Ground-state bootstrap of three coupled Kerr oscillators with one- and two-photon driving

Bosonic modes a, b and c have, with no cut-off on the number of quanta,
  H = a†²a² − a†a + b†²b² + 2b†b − 0.25(b† + b) + c†²c² + c†c − 0.25(c†² + c²) + 0.5(a†²b + b†a²) + (b†c† + bc).
Bound its lowest eigenvalue E₀ on both sides.

Bounds, including derived ones, are rounded outwards (lower ones down, upper ones up). Widths, growth factors and percentages come from the printed numbers.

Means are taken in a ground state, averaged over a → −a and complex conjugation, so they are real. The equations of motion are
  [a, H] = 2a†a² + a†b − a
  [b, H] = 2b†b² + 0.5a² + 2b + c† − 0.25
  [c, H] = 2c†c² + b† − 0.5c† + c
Stationarity, ⟨[O, H]⟩ = 0, gives
  O = b: 2⟨b†b²⟩ + 0.5⟨a²⟩ + 2⟨b⟩ + ⟨c⟩ − 0.25 = 0
  O = c: 2⟨c†c²⟩ + ⟨b⟩ + 0.5⟨c⟩ = 0
  O = a²: 4⟨a†a³⟩ + 2⟨a†ab⟩ + ⟨b⟩ = 0
  O = b²: 4⟨b†b³⟩ + ⟨a²b⟩ + 6⟨b²⟩ + 2⟨c†b⟩ − 0.5⟨b⟩ = 0
  O = c²: 4⟨c†c³⟩ + 2⟨c†b⟩ + 4⟨c²⟩ − ⟨c†c⟩ − 0.5 = 0
No operator lowers the ground energy, so ⟨O†[H, O]⟩ ≥ 0:
  O = a: −2⟨a†²a²⟩ − ⟨b†a²⟩ + ⟨a†a⟩ ≥ 0
  O = a†: 2⟨a†²a²⟩ + ⟨b†a²⟩ + 3⟨a†a⟩ − 1 ≥ 0
  O = b: −2⟨b†²b²⟩ − 0.5⟨b†a²⟩ − 2⟨b†b⟩ − ⟨bc⟩ + 0.25⟨b⟩ ≥ 0
  O = b†: 2⟨b†²b²⟩ + 0.5⟨b†a²⟩ + 6⟨b†b⟩ + ⟨bc⟩ − 0.25⟨b⟩ + 2 ≥ 0
  O = a†a: −2⟨b†a²⟩ ≥ 0
  O = a†b: 2⟨a†²b†a²b⟩ − 2⟨a†b†²ab²⟩ − 0.5⟨a†b†a³⟩ + ⟨b†²a²b⟩ + ⟨a†b†ab⟩ − ⟨a†abc⟩ − 2⟨b†²b²⟩ − 0.5⟨b†a²⟩ + 0.25⟨a†ab⟩ − 3⟨b†b⟩ − ⟨bc⟩ + 0.25⟨b⟩ ≥ 0

A product of two consecutive integers is nonnegative, so it may be subtracted:
  H − 0.4952(a†a − 1)(a†a − 2) − 0.0024(a†a − 2)(a†a − 3) − 0.0041(b†b − 1)(b†b − 2) − 0.0034(c†c − 1)(c†c − 2) = 0.5024a†²a² + 0.9959b†²b² + 0.9966c†²c² + 0.5(a†²b + b†a²) + 2.0082b†b + (b†c† + bc) − 0.25(c†² + c²) + 1.0068c†c − 0.25(b† + b) − 1.0198
This equals −1.9 + v†Gv, where the positive pivots of G's Gaussian elimination show that it is a sum of squares:
  v = (c², a², b†b, c, b, c†, b†, 1), G = [0.9966, 0, 0, 0, 0, 0, 0, −0.2; 0, 0.5024, 0, 0, 0.5, 0, 0, 0; 0, 0, 0.9959, −0.19, 0.22, 0.19, −0.22, −0.43; 0, 0, −0.19, 0.6468, 0.05, −0.05, 0.37, 0.11; 0, 0.5, 0.22, 0.05, 1.6423, 0.63, 0, −0.14; 0, 0, 0.19, −0.05, 0.63, 0.36, −0.05, −0.11; 0, 0, −0.22, 0.37, 0, −0.05, 0.23, 0.11; −0.2, 0, −0.43, 0.11, −0.14, −0.11, 0.11, 0.2902], pivots ≈ 1.0, 0.50, 1.0, 0.61, 1.1, 0.0017, 0.0051, 0.061
So E₀ ≥ −1.9. With squares only, the optimum has ⟨(a†a − 1)(a†a − 2)⟩ = −0.15, which no whole number of quanta allows. Imposing the sign of such products, near the mean numbers that diagonalization gives for the Kerr modes and their total, closes 57% of its distance from the best upper bound found below.

By themselves, squares O†O with O above degree 2 add nothing, since their leading terms can't cancel. They count in the rows that impose both ⟨O†O⟩ ≥ 0 and ⟨O†[H, O]⟩ ≥ 0, which do not use the products. The table has the least and greatest ⟨H⟩ that the constraints allow, for all O up to a degree, from exactly checked semidefinite duals. The width between them is relative to 0.907, the best upper bound's gain over the best coherent state, whose energy is about −0.568.

constraints | free moments | lower | upper | width | seconds
squares only | 64 | −1.5570 | none | — | 0.2
squares and such products | 64 | −1.5098 | none | — | 0.2
both, degree 2 | 113 | −1.557 | −0.425 | 1.2 | 0.8
both, degree 3 | 424 | −1.47565 | −1.119 | 0.39 | 43

A trial state with 18 oscillator states a mode gives E₀ ≤ −1.47484. With constraints left out at degree 3, each bound's distance from the opposite end of the best interval, [−1.47565, −1.47484], grows by the factor in brackets:

restriction | lower | upper
O above degree 2 only annihilates | −1.525 (×62) | −0.537 (×2.6)
O above degree 2 has at most one creation operator | −1.501 (×32) | −0.695 (×2.2)
no O above degree 2 mixes modes | −1.527 (×64) | −0.776 (×2.0)
⟨O†[H, O]⟩ ≥ 0 only to degree 2, stationarity kept | −1.4770 (×2.7) | −0.723 (×2.1)
⟨O†O⟩ only to degree 2 | −1.543 (×84) | −0.926 (×1.5)

With ⟨H⟩ at most the trial state's energy, the constraints bound other means, beside uncertified values.

mean of | certified at degree 3 | an optimum with squares only
a†a | [1.024, 1.057] | 1.21
b†b | [0.1770, 0.1791] | 0.22
c†c | [0.1892, 0.1916] | 0.27
a†²a² | [0.074, 0.111] | 0.27
a†² + a² | [−0.352, −0.334] | −0.28
a†b†ab | [0.1808, 0.1867] | 0.28

The best coherent state, rounded to a = 0.9i, b = 0.5 and c = −0.5, gives E₀ ≤ −0.558. On the Fock states |1, 0, 0⟩, |1, 0, 1⟩, |1, 1, 0⟩, |1, 1, 1⟩, |3, 0, 1⟩,
  H = [−1, 0, −0.25, 1, 0; 0, 0, 0, −0.25, 0; −0.25, 0, 1, 0, 0; 1, −0.25, 0, 2, 0.5√6; 0, 0, 0, 0.5√6, 4],
and the vector (1, −0.06, 0.11, −0.33, 0.08) gives E₀ ≤ −1.35. The ratio ⟨a†²a²⟩/⟨a†a⟩² is in [0.066, 0.106], so the number distribution is narrower than Poisson's.